Charge transfer with three strictly correlated electrons on 9 sites of a Lieb lattice

A finite lattice model has three electrons, at most two per site. The sites are A (3,0), B (4,1), C (3,2), D (0,3), E (1,3), F (2,3), G (3,3), H (3,4), J (3,5):

        A
          B
        C
  D E F G
        H
        J

The Coulomb pair energy 60/r is rounded to w = 60, 42, 30, 27, 21, 20, 19, 17, 15, 15, 14, 13, 12 at squared distances r² = 1, 2, 4, 5, 8, 9, 10, 13, 16, 17, 18, 20, 25. A pair on one site has w = 180. For 0 ≤ x ≤ 0.7 the mean occupations are ρ = A 0.1, B x, C 0.3, D 0.1 + x, E 0.3, F 0.7 − x, G 0.5, H 0.7 − x, J 0.3. A plan is a mixture of configurations (lists of occupied sites) with these means, and V(x) is the least mean repulsion of any plan.

The pair energies are
    A   B   C   D   E   F   G   H   J
A 180  42  30  14  17  19  20  15  12
B     180  42  13  17  21  27  19  15
C         180  19  27  42  60  30  20
D             180  60  30  20  19  17
E                 180  60  30  27  21
F                     180  60  42  27
G                         180  60  30
H                             180  60
J                                 180

Lower bounds. For a potential u on the sites, let c be the least of repulsion minus summed u over the 156 configurations. Averaging over a plan gives V(x) ≥ c + Σ u_i ρ_i(x), a line of slope u_B + u_D − u_F − u_H. Each u below is optimal at the stated x, and a configuration that attains c is in brackets.
1. At x = 0, u = (0, 6, 38, 15, 33, 69, 77, 58, 22) has c = 76 − 127 = −51 (AFH) and Σuρ = 156.8 − 106x, so V ≥ 105.8 − 106x.
2. At x = 0.7, u = (6, 12, 27, 37, 49, 23, 19, 10, 0) has c = 74 − 82 = −8 (ACE) and Σuρ = 59.7 + 16x, so V ≥ 51.7 + 16x.
3. Lines 1 and 2 cross at x ≈ 0.44, where u = (0, 7, 33, 15, 29, 55, 51, 33, 14) has c = 67 − 80 = −13 (AEG) and Σuρ = 111.4 − 66x, so V ≥ 98.4 − 66x.
4. Lines 1 and 3 cross at x ≈ 0.19, where u = (0, 6, 38, 11, 25, 57, 69, 46, 14) has c = 67 − 94 = −27 (AEG) and Σuρ = 130.8 − 86x, so V ≥ 103.8 − 86x.
5. Lines 2 and 3 cross at x ≈ 0.57, where u = (0, 6, 23, 14, 26, 38, 34, 25, 13) has c = 54 − 48 = 6 (ADG) and Σuρ = 81.1 − 43x, so V ≥ 87.1 − 43x.
6. Lines 3 and 4 cross at x = 0.27, where u = (0, 7, 39, 11, 25, 57, 63, 39, 14) has c = 67 − 88 = −21 (AEG) and Σuρ = 123.2 − 78x, so V ≥ 102.2 − 78x.
7. Lines 3 and 5 cross at x ≈ 0.49, where u = (0, 7, 33, 15, 29, 50, 46, 28, 14) has c = 67 − 75 = −8 (AEG) and Σuρ = 101.9 − 56x, so V ≥ 93.9 − 56x.
8. Lines 3 and 6 cross at x ≈ 0.32, where u = (0, 7, 34, 16, 30, 57, 53, 34, 14) has c = 67 − 83 = −16 (AEG) and Σuρ = 115.2 − 68x, so V ≥ 99.2 − 68x.
9. Lines 5 and 7 cross at x ≈ 0.52, where u = (0, 7, 26, 15, 29, 43, 39, 28, 14) has c = 67 − 68 = −1 (AEG) and Σuρ = 91.4 − 49x, so V ≥ 90.4 − 49x.
10. Lines 5 and 9 cross at x = 0.55, where u = (0, 6, 24, 14, 27, 40, 36, 26, 13) has c = 54 − 50 = 4 (ADG) and Σuρ = 84.8 − 46x, so V ≥ 88.8 − 46x.

Upper bounds. At both ends, and wherever the highest line changes, a plan attains it:
x = 0: 0.3 CFH + 0.2 EGH + 0.2 FGJ + 0.1 AFH + 0.1 DFH + 0.1 EGJ costs 0.3·114 + 0.2·117 + 0.2·117 + 0.1·76 + 0.1·91 + 0.1·81 = 105.8.
Lines 1 and 4, x = 2/20 = 0.1: 0.3 CFH + 0.3 EGJ + 0.1 AFH + 0.1 BFH + 0.1 DFG + 0.1 DGH costs 0.3·114 + 0.3·81 + 0.1·76 + 0.1·82 + 0.1·110 + 0.1·99 = 95.2.
Lines 4 and 6, x = 1.6/8 = 0.2: 0.3 EGJ + 0.2 BFH + 0.2 CDH + 0.1 AFG + 0.1 CFH + 0.1 DFG costs 0.3·81 + 0.2·82 + 0.2·68 + 0.1·99 + 0.1·114 + 0.1·110 = 86.6.
Lines 6 and 8, x = 3/10 = 0.3: 0.2 BFH + 0.2 CDH + 0.1 AEG + 0.1 BEG + 0.1 CFJ + 0.1 DFG + 0.1 DGJ + 0.1 EGJ costs 0.2·82 + 0.2·68 + 0.1·67 + 0.1·74 + 0.1·89 + 0.1·110 + 0.1·67 + 0.1·81 = 78.8.
Lines 8 and 3, x = 0.8/2 = 0.4: 0.2 BEG + 0.2 CDH + 0.2 DGJ + 0.1 AEG + 0.1 BDF + 0.1 BFH + 0.1 CFJ costs 0.2·74 + 0.2·68 + 0.2·67 + 0.1·67 + 0.1·64 + 0.1·82 + 0.1·89 = 72.
Lines 3 and 7, x = 4.5/10 = 0.45: 0.25 CDH + 0.2 BEG + 0.15 DGJ + 0.1 AEG + 0.1 BDF + 0.1 BFJ + 0.05 BDG + 0.05 CFJ costs 0.25·68 + 0.2·74 + 0.15·67 + 0.1·67 + 0.1·64 + 0.1·63 + 0.05·60 + 0.05·89 = 68.7.
Lines 7 and 9, x = 3.5/7 = 0.5: 0.2 BDG + 0.2 CDH + 0.1 AEG + 0.1 BDF + 0.1 BEG + 0.1 BFJ + 0.1 CEJ + 0.1 DGJ costs 0.2·60 + 0.2·68 + 0.1·67 + 0.1·64 + 0.1·74 + 0.1·63 + 0.1·68 + 0.1·67 = 65.9.
Lines 9 and 10, x = 1.6/3 = 8/15: 1/3 BDG + 1/6 CEJ + 2/15 CDH + 0.1 AEG + 0.1 BDF + 1/15 BFJ + 1/15 DGJ + 1/30 BEH costs (1/3)·60 + (1/6)·68 + (2/15)·68 + 0.1·67 + 0.1·64 + (1/15)·63 + (1/15)·67 + (1/30)·63 = 964/15.
Lines 10 and 5, x = 1.7/3 = 17/30: 11/30 BDG + 7/30 CEJ + 0.1 ADG + 0.1 BDF + 1/15 BEH + 1/15 CDH + 1/30 BFJ + 1/30 DGJ costs (11/30)·60 + (7/30)·68 + 0.1·54 + 0.1·64 + (1/15)·63 + (1/15)·68 + (1/30)·63 + (1/30)·67 = 941/15.
Lines 5 and 2, x = 35.4/59 = 0.6: 0.4 BDG + 0.3 CEJ + 0.1 ADG + 0.1 BDF + 0.1 BDH costs 0.4·60 + 0.3·68 + 0.1·54 + 0.1·64 + 0.1·51 = 61.3.
x = 0.7: 0.5 BDG + 0.2 CDJ + 0.1 ACE + 0.1 BDE + 0.1 BEJ costs 0.5·60 + 0.2·56 + 0.1·74 + 0.1·90 + 0.1·53 = 62.9.
Mixing neighbouring plans attains it in between, so V is exact throughout. Its greatest sag below its end-to-end chord is 9.52, and relative to that the largest gap was 109% with 2 lines, 19% with 3 or 4, 5.9% with 5, 4.3% with 6, 1.8% with 7, 1.7% with 8 and 0.53% with 9.

At a kink two potentials are optimal, so their difference stops a combination of counts n from fluctuating:
x | slope | in every optimal plan
0.1 | −106 → −86 | 2n(ABC) + n(D) − n(FH) = 0, and also n(ABCG) = 1
0.2 | −86 → −78 | n(BC) − 6n(G) − 7n(H) = −6, and also n(GH) = 1
0.3 | −78 → −68 | n(DE) − n(CH) − 2n(G) = −1
0.4 | −68 → −66 | n(ABJ) − n(FG) = 0
0.45 | −66 → −56 | n(FGH) = 1
0.5 | −56 → −49 | n(CFG) = 1
8/15 | −49 → −46 | 2n(A) + n(BDJ) − n(FG) = 1
17/30 | −46 → −43 | 2n(FG) + n(CEH) = 2
0.6 | −43 → 16 | 38n(DE) + 21n(AB) + 19n(C) + 2n(J) = 59, and also n(DE) = 1
For any bias b between −43 and 16, V(x) − bx is least at x = 0.6.